A sum of squares for a cluster–Ising model on a tree of five sites

Each site has a spin ½ with Pauli matrices X, Y, Z, and a string is a product of these. Enclose the lowest eigenvalue E₀ of
  (a) H = −2X₁Z₂ − 2Z₁X₂Z₃Z₄ − 2Z₂X₃ − 2Z₂X₄Z₅ − 2Z₄X₅ + Z₁Z₂ + Z₂Z₃ − 2Z₂Z₄ + 3Z₄Z₅
  (b) H = −X₁Z₂ − 2Z₁X₂Z₃Z₄ − Z₂X₃ − Z₂X₄Z₅ − Z₄X₅ − Z₁Z₂ − Z₂Z₃ − 2Z₂Z₄ − Z₄Z₅

Bounds are rounded outwards (lower ones down, upper ones up). Unless stated otherwise, percentages come from the rounded numbers as printed.

(a) Giving each term its own lowest eigenvalue, E₀ ≥ −17. The aim is to write the energy as a constant plus squares A†A, whose means cannot be negative. H is unchanged by the site permutation (1 3). Average the ground state over the group that this generates, and write ≃ between operators that then have equal means. Then H ≃ −4X₁Z₂ − 2Z₁X₂Z₃Z₄ − 2Z₂X₄Z₅ − 2Z₄X₅ + 2Z₁Z₂ − 2Z₂Z₄ + 3Z₄Z₅. In A†A, two strings with real coefficients leave a cross term only if they commute, and a relative factor i reverses that. Take
  A₁ = 2 − 2X₁Z₂ − 8Z₁X₂Z₃Z₄ − iY₁ + 4iY₂Z₃Z₄ + 7Y₁Y₂Z₃Z₄
    A₁†A₁ = 138 − 120X₁Z₂ − 60Z₁X₂Z₃Z₄ + 52Y₁Y₂Z₃Z₄ + 60Z₁Z₂
  A₂ = 12 − 6Z₂Z₄ + 2X₄ − 3Z₂Y₄Y₅ − 6Z₁Y₂Y₃Z₄
    A₂² = 229 − 144Z₂Z₄ + 48X₄ − 72Z₂Y₄Y₅ − 144Z₁Y₂Y₃Z₄ + 36Z₁X₂Y₃X₄Y₅ ≃ 229 − 144Z₂Z₄ + 48X₄ − 72Z₂Y₄Y₅ − 144Y₁Y₂Z₃Z₄ + 36Y₁X₂Z₃X₄Y₅
  A₃ = 5Z₄ + 3Z₅ − 2X₅ − 2iZ₂Y₄Z₅ − X₄Z₅
    A₃†A₃ = 43 + 30Z₄Z₅ − 20Z₄X₅ − 20Z₂X₄Z₅ − 6X₄ + 8Z₂Y₄Y₅ − 4Z₂Z₄
Let W = 3A₁†A₁ + A₂² + 9A₃†A₃, and compare it with the energy term by term:
operator | coefficient in W | in 90H
X₁Z₂ | 3·(−120) = −360 | −360
Z₁X₂Z₃Z₄ | 3·(−60) = −180 | −180
Z₂X₄Z₅ | 9·(−20) = −180 | −180
Z₄X₅ | 9·(−20) = −180 | −180
Z₁Z₂ | 3·60 = 180 | 180
Z₂Z₄ | −144 + 9·(−4) = −180 | −180
Z₄Z₅ | 9·30 = 270 | 270
Y₁Y₂Z₃Z₄ | 3·52 − 144 = 12 | 0
X₄ | 48 + 9·(−6) = −6 | 0
Z₂Y₄Y₅ | −72 + 9·8 = 0 | 0
Y₁X₂Z₃X₄Y₅ | 36 | 0
1 | 3·138 + 229 + 9·43 = 1030 | 0
So 90H ≃ W − 1030 − 12Y₁Y₂Z₃Z₄ + 6X₄ − 36Y₁X₂Z₃X₄Y₅. As ⟨W⟩ ≥ 0 and no string's mean exceeds 1 in size, E₀ ≥ (−1030 − 12 − 6 − 36)/90 = −542/45 ≥ −12.0445.

For an upper bound, start from the state with X₁Z₂ = Z₂X₃ = Z₁X₂Z₃Z₄ = Z₄X₅ = Z₂X₄Z₅ = 1. With c = cos θ and s = sin θ, U = exp(iθG/2) has U†PU = cP + i·sPG if P anticommutes with G. Apply U in turn for
  G = Y₅, c₁ = 4/5, s₁ = −3/5
  G = Z₁Y₂Z₃, c₂ = 15/17, s₂ = 8/17
  G = Y₁, c₃ = 24/25, s₃ = −7/25
  G = Y₃, c₄ = 24/25, s₄ = −7/25
Only products of the fixed strings have nonzero means in the starting state, so ⟨X₁Z₂⟩ = c₃ = 24/25, ⟨Z₁X₂Z₃Z₄⟩ = c₂c₃c₄ = 1728/2125, ⟨Z₂X₃⟩ = c₄ = 24/25, ⟨Z₂X₄Z₅⟩ = c₁c₂ = 12/17, ⟨Z₄X₅⟩ = c₁ = 4/5, ⟨Z₁Z₂⟩ = s₃ = −7/25, ⟨Z₂Z₃⟩ = s₄ = −7/25, ⟨Z₂Z₄⟩ = s₂ = 8/17, ⟨Z₄Z₅⟩ = s₁ = −3/5. This gives ⟨H⟩ = −2·(24/25) − 2·(1728/2125) − 2·(24/25) − 2·(12/17) − 2·(4/5) − 7/25 − 7/25 − 2·(8/17) + 3·(−3/5) ≤ −11.7792.

Hence −12.0445 ≤ E₀ ≤ −11.7792, a gap of 2.3% of the trial energy's depth below the spectrum's mean (at 0). Numerically (uncertified) E₀ ≈ −11.8438, so the lower bound has 76% of the slack. Of the unrounded lower bound's slack in the ground state, in shares rounded to add up, the squares in turn hold 15%, 25%, 9%, and the leftover terms 51%.

(b) Term by term, E₀ ≥ −11. Average as before. Then H ≃ −2X₁Z₂ − 2Z₁X₂Z₃Z₄ − Z₂X₄Z₅ − Z₄X₅ − 2Z₁Z₂ − 2Z₂Z₄ − Z₄Z₅. Take
  A₁ = Z₁X₂Z₃Z₄ − 4Z₂X₄Z₅ − 2iZ₂Y₄ + 2Z₂Y₄Y₅
    A₁†A₁ = 25 − 8Z₁Y₂Z₃Y₄Z₅ − 4Z₁Y₂Z₃X₄Y₅ − 16Z₄Z₅ − 16Z₄X₅
  A₂ = 10Z₁X₂Z₃Z₄ + 6iZ₁Y₂Z₄ − 2Z₃Z₄ − Z₂Y₄Y₅ − 8Z₁Y₂Y₃Z₄
    A₂†A₂ = 205 − 120Z₂Z₃ − 40Z₁X₂ + 20Z₁Y₂Z₃X₄Y₅ − 160Z₂X₃ + 16Z₁X₂Y₃X₄Y₅ ≃ 205 − 120Z₁Z₂ − 40Z₁X₂ + 20Z₁Y₂Z₃X₄Y₅ − 160X₁Z₂ + 16Y₁X₂Z₃X₄Y₅
  A₃ = 2Z₂ − 4Z₄ + iY₂Z₃ + iZ₂Y₄Z₅ + 2Z₁X₂Z₃
    A₃†A₃ = 26 − 16Z₂Z₄ + 4X₂Z₃ − 8Z₂X₄Z₅ − 16Z₁X₂Z₃Z₄ − 4Z₁Z₂ + 4Z₁Y₂Z₃Y₄Z₅ ≃ 26 − 16Z₂Z₄ + 4Z₁X₂ − 8Z₂X₄Z₅ − 16Z₁X₂Z₃Z₄ − 4Z₁Z₂ + 4Z₁Y₂Z₃Y₄Z₅
Let W = 5A₁†A₁ + A₂†A₂ + 10A₃†A₃:
operator | in W | in 80H
X₁Z₂ | −160 | −160
Z₁X₂Z₃Z₄ | 10·(−16) = −160 | −160
Z₂X₄Z₅ | 10·(−8) = −80 | −80
Z₄X₅ | 5·(−16) = −80 | −80
Z₁Z₂ | −120 + 10·(−4) = −160 | −160
Z₂Z₄ | 10·(−16) = −160 | −160
Z₄Z₅ | 5·(−16) = −80 | −80
Z₁Y₂Z₃Y₄Z₅ | 5·(−8) + 10·4 = 0 | 0
Z₁Y₂Z₃X₄Y₅ | 5·(−4) + 20 = 0 | 0
Z₁X₂ | −40 + 10·4 = 0 | 0
Y₁X₂Z₃X₄Y₅ | 16 | 0
1 | 5·25 + 205 + 10·26 = 590 | 0
So 80H ≃ W − 590 − 16Y₁X₂Z₃X₄Y₅. Thus E₀ ≥ (−590 − 16)/80 = −7.575.

For an upper bound, start from the state with X₁Z₂ = Z₂X₃ = Z₁X₂Z₃Z₄ = Z₄X₅ = Z₂X₄Z₅ = 1. Apply U in turn for
  G = Y₄Z₅, c₁ = 4/5, s₁ = 3/5
  G = Y₅, c₂ = 15/17, s₂ = 8/17
  G = Y₁, c₃ = 12/13, s₃ = 5/13
  G = Y₃, c₄ = 12/13, s₄ = 5/13
Then ⟨X₁Z₂⟩ = c₃ = 12/13, ⟨Z₁X₂Z₃Z₄⟩ = c₁c₃c₄ = 576/845, ⟨Z₂X₃⟩ = c₄ = 12/13, ⟨Z₂X₄Z₅⟩ = c₁c₂ = 12/17, ⟨Z₄X₅⟩ = c₂ = 15/17, ⟨Z₁Z₂⟩ = s₃ = 5/13, ⟨Z₂Z₃⟩ = s₄ = 5/13, ⟨Z₂Z₄⟩ = s₁ = 3/5, ⟨Z₄Z₅⟩ = s₂ = 8/17. This gives ⟨H⟩ = −12/13 − 2·(576/845) − 12/13 − 12/17 − 15/17 − 5/13 − 5/13 − 2·(3/5) − 8/17 ≤ −7.2375.

Hence −7.575 ≤ E₀ ≤ −7.2375, a gap of 4.7% of the trial energy's depth below the spectrum's mean (at 0). Numerically E₀ ≈ −7.3380, so the lower bound has 70% of the slack. The squares hold 21%, 14%, 54%, and the leftover terms 11%.